Levels of a spiked oscillator, bounded by its classical partition function

In the continuum in three dimensions, H = −∇² + V(r) (ħ = 1, mass ½), with V(r) = r² + 1/r³. Bound the lowest level E for ℓ = 0, 1, 2, 3, 6, 8 and 9, from integrals of the Boltzmann factor e^(−tV). Errors, in brackets, are relative to the kinetic energy.

Bounds are rounded outwards (lower ones down, upper ones up). Errors come from the printed numbers, unless stated otherwise.

Dividing out r^ℓ makes each of these levels a ground state in D = 3 + 2ℓ dimensions. There the classical partition function is Z = cJ/t^(D/2), with J = ∫r^(D−1) e^(−tV) dr and c = 2^(1−D)/Γ(D/2). Golden–Thompson gives e^(−tE) ≤ Z for every t (Symanzik's bound). One can instead bound the kinetic energy by the density's entropy (log-Sobolev), and then use Gibbs' variational principle. That raises the bound to E ≥ (D ln(e/2) − ln Z)/t, which is exact for an oscillator. For comparison, Hardy's inequality gives E ≥ min[V + 0.25(D − 2)²/r²]. From above, ψ = e^(−tV/2) has the energy ⟨V⟩ + 0.25t²⟨V′²⟩, where V′ = 2r − 3/r⁴. Integrals are enclosed in interval arithmetic, and errors are measured from the middle of a validated node count's interval.

For ℓ = 0, D = 3, c = 1/(2√π) and 4.384 < E < 4.385, with a kinetic energy near 1.29.
- Hardy's inequality gives the minimum of V + 0.25/r², at r ≈ 1.1, so E ≥ 2.16 (172%).
- Symanzik, at t = 1.7: J ≈ 0.03242 and ln Z ≈ −5.490, so E ≥ 3.22 (90%).
- Log-Sobolev, at t = 1.2: J ≈ 0.1120, so tE is at least about 0.921 + 3.728, and E ≥ 3.87 (40%). Numerically, Gibbs' step causes 37% of the unrounded error.
- The trial state, at t = 0.7: ⟨V⟩ ≈ 3.249 and ⟨V′²⟩ ≈ 12.143, so E ≤ 4.74 (28%).

The log-Sobolev bound in the other sectors:
ℓ | c | t | J | ln Z | lower
1 | 1/(12√π) | 1.1 | 0.3148 | −4.451 | 5.44 (5.5%)
2 | 1/(120√π) | 1.05 | 1.0667 | −5.4661 | 7.251 (0.81%)
3 | 1/(1680√π) | 1.02 | 4.51223 | −6.58123 | 9.1597 (0.16%)
6 | 1/(17297280√π) | 1.006 | 839.0581 | −10.551010 | 15.06342 (0.0043%)
8 | 1/(17643225600√π) | 1.003 | 55574.158 | −13.2689664 | 19.042043 (0.00084%)
9 | 1/(670442572800√π) | 1.0025 | 532666.97 | −14.6441344 | 21.035454 (0.00043%)

The other two lower bounds, the trial state's upper bound, and the true level with its uncertified kinetic energy:
ℓ | Hardy | Symanzik | trial state | E between | ⟨T⟩
1 | 3.46 (95%) | 4.26 (59%) | 5.79 (10%) | 5.560 and 5.561 | 2.21
2 | 5.24 (61%) | 5.51 (53%) | 7.370 (2.8%) | 7.2777 and 7.2778 | 3.32
3 | 7.14 (46%) | 6.86 (53%) | 9.198 (0.72%) | 9.16652 and 9.16653 | 4.38
6 | 13.06 (27%) | 11.13 (53%) | 15.0654 (0.022%) | 15.063740 and 15.063741 | 7.45
8 | 17.04 (21%) | 14.04 (53%) | 19.04248 (0.0038%) | 19.0421229 and 19.0421230 | 9.47
9 | 19.0 (19%) | 15.5 (53%) | 21.03569 (0.0018%) | 21.0354986 and 21.0354987 | 10.5

Hardy beats Symanzik for ℓ = 3, 6, 8 and 9, but never beats log-Sobolev here.